Bounds on the width of the lowest band of a planar rotor in the potential cos φ − 8 cos 6φ

A planar rotor has H = (n − g)² + V in units of its rotational constant, with V = cos φ − 8 cos 6φ and n = −i d/dφ on functions of period 2π. A flux of g quanta threads its ring. Bound the width of the lowest band, Δ, which is the ground energy at g = ½ minus that at g = 0.

Bounds, including derived ones, are rounded outwards (lower ones down, upper ones up). The relative width of Δ's interval comes from the printed numbers.

Gauging g away makes ψ periodic at g = 0 and antiperiodic at g = ½. Let E₀ be the lowest periodic level, and E₊ and E₋ the lowest even and odd antiperiodic ones, so that Δ = min(E₊, E₋) − E₀. In z = cos φ, V = −256z⁶ + 384z⁴ − 144z² + z + 8. Each of these states has the sign of a known function G, so μₜ = ∫zᵗ Gψ dφ are moments of a positive measure (Handy and Bessis). Write (H − E)Gh = GR, with primes for d/dz. Then ∫GRψ = 0 for h = zᵗ is their recursion, and their Hankel minors are nonnegative.
For E₀, with G = 1 and μ₀ = 1:
  R = (z² − 1)h″ + zh′ + (−256z⁶ + 384z⁴ − 144z² + z + 8 − E)h
  −256μₜ₊₆ + 384μₜ₊₄ − 144μₜ₊₂ + μₜ₊₁ + [(t² + 8) − E]μₜ − t(t − 1)μₜ₋₂ = 0
  μ₆ = (8 − E + μ₁ − 144μ₂ + 384μ₄)/256
  μ₇ = (9μ₁ − Eμ₁ + μ₂ − 144μ₃ + 384μ₅)/256
  μ₈ = (20 − 3E + 3μ₁ − 408μ₂ − 2Eμ₂ + 2μ₃ + 864μ₄)/512
  μ₄μ₆ − μ₅² = (8μ₄ − Eμ₄ + μ₁μ₄ − 144μ₂μ₄ + 384μ₄² − 256μ₅²)/256 ≥ 0
For E₊, with G = cos(φ/2) and μ₀ = 1:
  R = (z² − 1)h″ + (2z − 1)h′ + (−256z⁶ + 384z⁴ − 144z² + z + 8.25 − E)h
  −256μₜ₊₆ + 384μₜ₊₄ − 144μₜ₊₂ + μₜ₊₁ + [0.25(4t² + 4t + 33) − E]μₜ − tμₜ₋₁ − t(t − 1)μₜ₋₂ = 0
  μ₆ = (33 − 4E + 4μ₁ − 576μ₂ + 1536μ₄)/1024
  μ₇ = (−4 + 41μ₁ − 4Eμ₁ + 4μ₂ − 576μ₃ + 1536μ₅)/1024
  μ₈ = (83 − 12E − 4μ₁ − 1614μ₂ − 8Eμ₂ + 8μ₃ + 3456μ₄)/2048
  μ₄μ₆ − μ₅² = (33μ₄ − 4Eμ₄ + 4μ₁μ₄ − 576μ₂μ₄ + 1536μ₄² − 1024μ₅²)/1024 ≥ 0
For E₋, with G = sin(φ/2) and μ₀ = 1:
  R = (z² − 1)h″ + (2z + 1)h′ + (−256z⁶ + 384z⁴ − 144z² + z + 8.25 − E)h
  −256μₜ₊₆ + 384μₜ₊₄ − 144μₜ₊₂ + μₜ₊₁ + [0.25(4t² + 4t + 33) − E]μₜ + tμₜ₋₁ − t(t − 1)μₜ₋₂ = 0
  μ₆ = (33 − 4E + 4μ₁ − 576μ₂ + 1536μ₄)/1024
  μ₇ = (4 + 41μ₁ − 4Eμ₁ + 4μ₂ − 576μ₃ + 1536μ₅)/1024
  μ₈ = (83 − 12E + 28μ₁ − 1614μ₂ − 8Eμ₂ + 8μ₃ + 3456μ₄)/2048
  μ₄μ₆ − μ₅² = (33μ₄ − 4Eμ₄ + 4μ₁μ₄ − 576μ₂μ₄ + 1536μ₄² − 1024μ₅²)/1024 ≥ 0

An h with R > 0 contradicts this, and so excludes E. The table has the best bounds found as more moments are used, each with an exactly checked h. Diagonalization guides the search for E.

moments up to | E₀ | E₊ | E₋ | Δ | seconds
z⁶ | [−9.01, 8.89] | [−8.80, 9.15] | [−8.78, 9.13] | ≤ 18.2 | 0.1
z⁸ | [−8.44, 7.63] | [−7.44, 8.64] | [−8.37, 7.71] | ≤ 16.2 | 0.1
z¹⁰ | [−8.39, 7.63] | [−7.34, 8.33] | [−7.93, 7.65] | ≤ 16.1 | 0.1
z¹² | [−2.49, 0.60] | [−1.85, 0.90] | [−2.29, 0.38] | ≤ 2.87 | 0.2
z¹⁶ | [−2.13, −0.36] | [−1.13, 0.48] | [−2.02, −0.40] | ≤ 1.73 | 0.2
z²⁰ | [−1.300, −1.248] | [−0.349, −0.296] | [−1.277, −1.224] | ≤ 0.076 | 0.3
z²⁴ | [−1.2778, −1.2694] | [−0.3261, −0.3210] | [−1.2515, −1.2491] | [0.0179, 0.0287] | 0.5
z²⁸ | [−1.27394, −1.27329] | [−0.32369, −0.32311] | [−1.25065, −1.25010] | [0.02264, 0.02384] | 0.8
z³² | [−1.2736212, −1.2736164] | [−0.3234052, −0.3234004] | [−1.2503829, −1.2503780] | [0.0232335, 0.0232432] | 1

The last interval for Δ has a width of 4.2×10⁻⁴ times its midpoint. At g = ½ the ground state is odd about φ = 0 in this gauge, and the first excitation energy lies in [0.9269728, 0.9269825].

The same method gives Δ as the moment of inertia is scaled, with V and the unit of energy kept.

factor | Δ
0.5 | [0.16369, 0.16386]
1 | [0.0232335, 0.0232432]
2 | [0.00063751, 0.00063834]
3 | [0.0000114, 0.0000147]